A Landau-level droplet of six spin-polarized fermions at L = 26 with second-level Coulomb repulsion: bounds from smaller clusters

Six spin-polarized fermions in the plane are restricted to one Landau level, with orbitals of angular momentum 0, 1, 2, … and total angular momentum L = 26, which leaves 44 states. A pair of relative angular momentum m (odd) has the energy V_m = [(2m − 1)!!/(2m)!!] (8m − 3)(8m − 11)/[16(2m − 1)(2m − 3)], which is 1/r in the n = 1 level, scaled. Bound the least interaction energy E.

Bounds are rounded outwards (lower ones down, upper ones up), the certificate's constant down, and the first term of each S(x) up. Gaps come from the printed numbers.

The energy is Σ V_m n_m, where n_m ≥ 0 is the mean number of pairs with that m, so conditions on the n_m bound it from below. The m of the 15 pairs sum to 6/2 times the part of L that isn't in the centre of mass, so Σ m n_m ≤ 6·26/2 = 78, a mean m ≤ 26/5. The optimum, on the convex hull of V_m, is n₅ = 13.5 and n₇ = 1.5, with V₅ = 1073/4096 and V₇ ≈ 0.2184, so E ≥ 13.5·(1073/4096) + 1.5·0.2184 → 3.86.

The guiding-centre structure factor at wave number √x is a mean square. Averaged over directions, that says S(x) = 3 exp(x/2) + Σ n_m L_m(x) ≥ 0, with Laguerre's L_m. With the first term rounded up, that optimum has S(0.7) ≈ 4.26 + 13.5·(−0.573) + 1.5·(−0.434) ≈ −4.1. Imposing it at 19 points up to x = 5 gives 4.33, at n₁ ≈ 3.69, n₅ ≈ 4.30, n₇ ≈ 5.16 and n₉ ≈ 1.86 (rounded afterwards). The rounded certificate is V_m ≥ 0.4439 − 0.0235 m + 0.121 L_m(0.6) + 0.000108 L_m(4) for m = 1, 3, …, 25, so E ≥ 15·0.4439 − 0.0235·78 − 0.121·4.05 − 0.000108·22.17 ≥ 4.33.

Clusters give another bound. Let e_k(M) be the least energy of k particles with angular momentum M. Any k of the six have the same energy per pair as the whole, and a mean internal M ≤ 26(k − 1)/5, so the lower convex hull of e_k over all M ≤ 26 bounds that energy. Only M near the mean are listed, but the hull also takes in the others, bounded by diagonalization or by the hull for k − 1.
k = 3, mean M ≤ 52/5: for M = 6 to 15, e₃ ≥ 1.0775, 1.0704, 0.9849, 0.8801, 0.8801, 0.8495, 0.7437, 0.7437, 0.7316, 0.6518. The hull rests on M = 9 and 12, so E ≥ (15/3)·[(8/15)·0.8801 + (7/15)·0.7437] ≥ 4.08.
k = 4, mean M ≤ 78/5: for M = 11 to 20, e₄ ≥ 2.099, 1.9828, 1.8956, 1.8069, 1.8069, 1.7238, 1.6782, 1.5858, 1.5858, 1.5417. The hull rests on M = 14 and 18, so E ≥ (15/6)·[(3/5)·1.8069 + (2/5)·1.5858] ≥ 4.29.
k = 5, mean M ≤ 104/5: for M = 16 to 25, e₅ ≥ 3.3752, 3.297, 3.1712, 3.0861, 2.9936, 2.9936, 2.9096, 2.8179, 2.7761, 2.697. The hull rests on M = 20 and 25, so E ≥ (15/10)·[(21/25)·2.9936 + (4/25)·2.697] ≥ 4.41.

From above, the best single configuration, in the orbitals 1, 3, 4, 5, 6, 7, has n₁, n₃, …, n₁₅ ≈ 3.92, 2.56, 2.94, 2.18, 1.88, 1.10, 0.42, 0 and, from all its unrounded n_m, E ≤ 4.62. Diagonalization gives 3.43, 2.73, 3.39, 1.99, 1.83, 1.14, 0.44, 0.05 and E ≤ 4.53.
bound | largest matrix | E ≥ | gap/4.53 | time
pairs | 1 | 3.86 | 15% | –
pairs and S(x) | 1 | 4.33 | 4.4% | 3 ms
k = 3 | 19 | 4.08 | 9.9% | 10 ms
k = 4 | 84 | 4.29 | 5.3% | 30 ms
k = 5 | 101 | 4.41 | 2.6% | 10 ms

For L = 23 to 28, the best of these methods, rerun at each L, put E in [4.67, 4.81], [4.58, 4.71], [4.49, 4.60], [4.41, 4.53], [4.34, 4.42], [4.27, 4.42].